The saturation field of a Heisenberg magnet on the infinite edge-decorated cubic lattice

Site i has spin sᵢ and spin vector Sᵢ (ħ = 1), for which its name also stands. Letters name the sites of a cell, subscripts give the cell's coordinates, and H is the sum of h over all translations. When −BΣᵢ Sᵢᶻ is added, the fully polarized state is a ground state exactly when B ≥ B*. Enclose B* for
  (a) h = a₀₀₀·b₀₀₀ + a₀₀₀·c₀₀₀ + a₀₀₀·d₀₀₀ + a₁₀₀·b₀₀₀ + a₀₁₀·c₀₀₀ + a₀₀₁·d₀₀₀, with all spins 1/2
  (b) h = 3a₀₀₀·b₀₀₀ + 3a₀₀₀·c₀₀₀ + 3a₀₀₀·d₀₀₀ + 4a₁₀₀·b₀₀₀ + 4a₀₁₀·c₀₀₀ + 4a₀₀₁·d₀₀₀, with all spins 1
  (c) h = a₀₀₀·b₀₀₀ + a₀₀₀·c₀₀₀ + a₀₀₀·d₀₀₀ + a₁₀₀·b₀₀₀ + a₀₁₀·c₀₀₀ + a₀₀₁·d₀₀₀, with all spins 1
  (d) h = 2a₀₀₀·b₀₀₀ + 2a₀₀₀·c₀₀₀ + 2a₀₀₀·d₀₀₀ + 3a₁₀₀·b₀₀₀ + 3a₀₁₀·c₀₀₀ + 3a₀₀₁·d₀₀₀, with all spins 1/2

(a) Put nᵢ = sᵢ − Sᵢᶻ ≥ 0 and let J be the couplings. Counted from the polarized state, the energy is Σ Jnᵢnⱼ + Σ (B − Σⱼ Jsⱼ)nᵢ plus the transverse exchange. With |A|² = A†A, that exchange is the cross part of W/2, where
  W = (1/3)|a₀₀₀⁺ + 3b₀₀₀⁺|² + (1/3)|a₀₀₀⁺ + 3c₀₀₀⁺|² + (1/3)|a₀₀₀⁺ + 3d₀₀₀⁺|² + (1/3)|3b₀₀₀⁺ + a₁₀₀⁺|² + (1/3)|3c₀₀₀⁺ + a₀₁₀⁺|² + (1/3)|3d₀₀₀⁺ + a₀₀₁⁺|² + translates.
The rest of W is Σ κᵢSᵢ⁻Sᵢ⁺, and Sᵢ⁻Sᵢ⁺ = nᵢ(2sᵢ + 1 − nᵢ) ≤ 2sᵢnᵢ. Both W and Σ Jnᵢnⱼ are nonnegative and can be dropped. So no number of flips lowers the energy once B ≥ Σⱼ Jsⱼ + κᵢsᵢ at every site:
site | Σⱼ Jsⱼ | κᵢ | field
a | 3 | 1/3 + 1/3 + 1/3 + 1/3 + 1/3 + 1/3 = 2 | 4
b | 1 | 3 + 3 = 6 | 4
c | 1 | 3 + 3 = 6 | 4
d | 1 | 3 + 3 = 6 | 4
So B* ≤ 4.

One magnon, made by Σ uᵢSᵢ⁻, lowers the energy if B < Σ Jsᵢsⱼ(uᵢ − uⱼ)²/Σ sᵢuᵢ². With u = (3, −1, −1, −1) in every cell,
  B* ≥ [(3/2)·4²]/[(1/2)·3² + (3/2)·1²] = 4. The bounds meet, so B* = 4.

(b) Now
  W = |a₀₀₀⁺ + 3b₀₀₀⁺|² + |a₀₀₀⁺ + 3c₀₀₀⁺|² + |a₀₀₀⁺ + 3d₀₀₀⁺|² + (4/3)|3b₀₀₀⁺ + a₁₀₀⁺|² + (4/3)|3c₀₀₀⁺ + a₀₁₀⁺|² + (4/3)|3d₀₀₀⁺ + a₀₀₁⁺|² + translates.
It is enough that B reach these fields:
site | Σⱼ Jsⱼ | κᵢ | field
a | 21 | 1 + 1 + 1 + 4/3 + 4/3 + 4/3 = 7 | 28
b | 7 | 9 + 12 = 21 | 28
c | 7 | 9 + 12 = 21 | 28
d | 7 | 9 + 12 = 21 | 28
So B* ≤ 28.

With u = (3, −1, −1, −1) in every cell,
  B* ≥ [21·4²]/[3² + 3·1²] = 28. The bounds meet, so B* = 28.

(c) Now
  W = (1/3)|a₀₀₀⁺ + 3b₀₀₀⁺|² + (1/3)|a₀₀₀⁺ + 3c₀₀₀⁺|² + (1/3)|a₀₀₀⁺ + 3d₀₀₀⁺|² + (1/3)|3b₀₀₀⁺ + a₁₀₀⁺|² + (1/3)|3c₀₀₀⁺ + a₀₁₀⁺|² + (1/3)|3d₀₀₀⁺ + a₀₀₁⁺|² + translates.
It is enough that B reach these fields:
site | Σⱼ Jsⱼ | κᵢ | field
a | 6 | 1/3 + 1/3 + 1/3 + 1/3 + 1/3 + 1/3 = 2 | 8
b | 2 | 3 + 3 = 6 | 8
c | 2 | 3 + 3 = 6 | 8
d | 2 | 3 + 3 = 6 | 8
So B* ≤ 8.

With u = (3, −1, −1, −1) in every cell,
  B* ≥ [6·4²]/[3² + 3·1²] = 8. The bounds meet, so B* = 8.

(d) Now
  W = (2/3)|a₀₀₀⁺ + 3b₀₀₀⁺|² + (2/3)|a₀₀₀⁺ + 3c₀₀₀⁺|² + (2/3)|a₀₀₀⁺ + 3d₀₀₀⁺|² + |3b₀₀₀⁺ + a₁₀₀⁺|² + |3c₀₀₀⁺ + a₀₁₀⁺|² + |3d₀₀₀⁺ + a₀₀₁⁺|² + translates.
It is enough that B reach these fields:
site | Σⱼ Jsⱼ | κᵢ | field
a | 15/2 | 2/3 + 2/3 + 2/3 + 1 + 1 + 1 = 5 | 10
b | 5/2 | 6 + 9 = 15 | 10
c | 5/2 | 6 + 9 = 15 | 10
d | 5/2 | 6 + 9 = 15 | 10
So B* ≤ 10.

With u = (3, −1, −1, −1) in every cell,
  B* ≥ [(15/4)·4²]/[(1/2)·3² + (3/2)·1²] = 10. The bounds meet, so B* = 10.